Casimir inequalities for the spin-1 Heisenberg bond-alternating diamond chain

Each cell n ∈ ℤ has spins aₙ, bₙ and cₙ of length 1 (ħ = 1), and

H = Σₙ [4 (aₙ·bₙ + aₙ·cₙ) + 2 (bₙ·aₙ₊₁ + cₙ·aₙ₊₁) + bₙ·cₙ].

Bound the ground-state energy per cell, e, in exact rationals by adding angular momenta.

Bounds and percentage ranges are rounded outwards (lower ends down, upper ends up). The gap and percentages come from the printed bounds.

Averaged over n, let x = ⟨aₙ·bₙ + aₙ·cₙ⟩/2, y = ⟨bₙ·aₙ₊₁ + cₙ·aₙ₊₁⟩/2 and z = ⟨bₙ·cₙ⟩, so that e = 8x + 4y + z. A block here is two groups of spins, with one coupling inside each and one between them. The pairs in a group of total length A add up to [A(A + 1) − Σs(s + 1)]/2, and groups of lengths A ≥ B have a scalar product in [−B(A + 1), AB]. A block's lowest level, averaged over its images under the lattice's symmetries, is a linear inequality on the means, and a linear program combines these.

Single bonds give x ≥ −2, y ≥ −2 and z ≥ −2, so e ≥ −16 − 8 − 2 = −26.

Blocks of three spins:
- a₁·(b₁ + c₁) ≥ −1×(2 + 1), so x ≥ −3/2 (the last optimum had −2).
- With b₁ + c₁ of length 0, 1 or 2, 2 a₁·(b₁ + c₁) + b₁·c₁ is at least 0 − 2 = −2, −4 − 1 = −5 or −6 + 1 = −5, so 4x + z ≥ −5 (was −10).
- a₂·(b₁ + c₁) ≥ −1×(2 + 1), so y ≥ −3/2 (was −2).
Then e = 4x + (4x + z) + 4y ≥ −6 − 5 − 6 = −17. An optimal point is x = −3/2, y = −3/2, z = 1.

Blocks of four spins:
- a₂·(c₁ + b₂ + c₂) ≥ −1×(3 + 1), so 2x + y ≥ −4 (was −9/2).
- With b₁ + c₁ of length 0, 1 or 2, 2 (a₁ + a₂)·(b₁ + c₁) + 3 b₁·c₁ is at least 0 − 6 = −6, −6 − 3 = −9 or −12 + 3 = −9, so 4x + 4y + 3z ≥ −9.
Then e = 3(2x + y) + (1/4)(4x + 4y + 3z) + (1/4)(4x + z) ≥ −12 − 9/4 − 5/4 = −31/2 = −15.5. An optimal point is x = −11/8, y = −5/4, z = 1/2.

Blocks of five spins:
- a₂·(b₁ + c₁ + b₂ + c₂) ≥ −1×(4 + 1), so x + y ≥ −5/2 (was −21/8).
Then e = 4(x + y) + (4x + z) ≥ −10 − 5 = −15. An optimal point is x = −4/3, y = −7/6, z = 1/3. Such blocks of six gain nothing in x, y and z alone.

All two-group blocks of up to six among seven consecutive spins (ordered a₁, b₁, c₁, a₂, …), with 11 unknowns, stay at −15.

From above, take products of blocks in which two groups at full length are coupled to their least total spin. The projection theorem gives the moments, and a bond between blocks has their product. Periods of 1, 2 and 3 cells were searched.
- Single spins, repeated every cell: point a₁ up and b₁, c₁ down. Then x = −1, y = −1 and z = 1, so e ≤ −11.
- Pairs: nothing lower was found.
- Up to five spins, repeated every cell: couple b₁ + c₁ (spin 2) with a₁ to total spin 1, pointing up, so that, for example, ⟨a₁·b₁⟩ = −3/2, ⟨bᶻ₁⟩ = 3/4 and ⟨aᶻ₁⟩ = −1/2. Then x = −3/2, y = −3/8 and z = 1, so e ≤ −25/2 = −12.5.

Numerically, weighted clusters of 8 spins certify e ≥ −14.169 (0.3 s for the best cluster tried), and a matrix-product state of bond dimension 32 certifies e ≤ −14.033 (1 s). The gap between the rational bounds −15 and −25/2 is 2.50, about 18% of |e| ≈ 14.033. By the numerical bounds, the rational lower bound's own error is 33 to 39% of that gap.

The matrix-product state has x = −1.3715, y = −1.0155 and z = 1.0000 (uncertified). Its excess over −15 is the sum of each inequality's slack times its multiplier:

inequality | slack | multiplier | product
x + y ≥ −5/2 | 0.1130 | 4 | 0.4520
4x + z ≥ −5 | 0.5140 | 1 | 0.5140

These products, from the rounded means, add up to 0.9660.

With coupling J on the z bonds, e = 8x + 4y + Jz. Other blocks then matter too:
- With b₁ + c₁ of length 0, 1 or 2, a₁·(b₁ + c₁) + 2 b₁·c₁ is at least 0 − 4 = −4, −2 − 2 = −4 or −3 + 2 = −1, so x + z ≥ −2.
- With b₁ + c₁ of length 0, 1 or 2, (a₁ + a₂)·(b₁ + c₁) + 3 b₁·c₁ is at least 0 − 6 = −6, −3 − 3 = −6 or −6 + 3 = −3, so 2x + 2y + 3z ≥ −6.
- With b₁ + c₁ of length 0, 1 or 2, a₂·(b₁ + c₁) + 2 b₁·c₁ is at least 0 − 4 = −4, −2 − 2 = −4 or −3 + 2 = −1, so y + z ≥ −2.

J | optimal x, y, z | e ≥
0 to 1 | −3/2, −1, 1 | −16 + J
1 to 4 | −4/3, −7/6, 1/3 | −46/3 + (1/3)J
4 to 10 | −1, −1/2, −1 | −10 − J
10 to 16 | 0, 0, −2 | −2J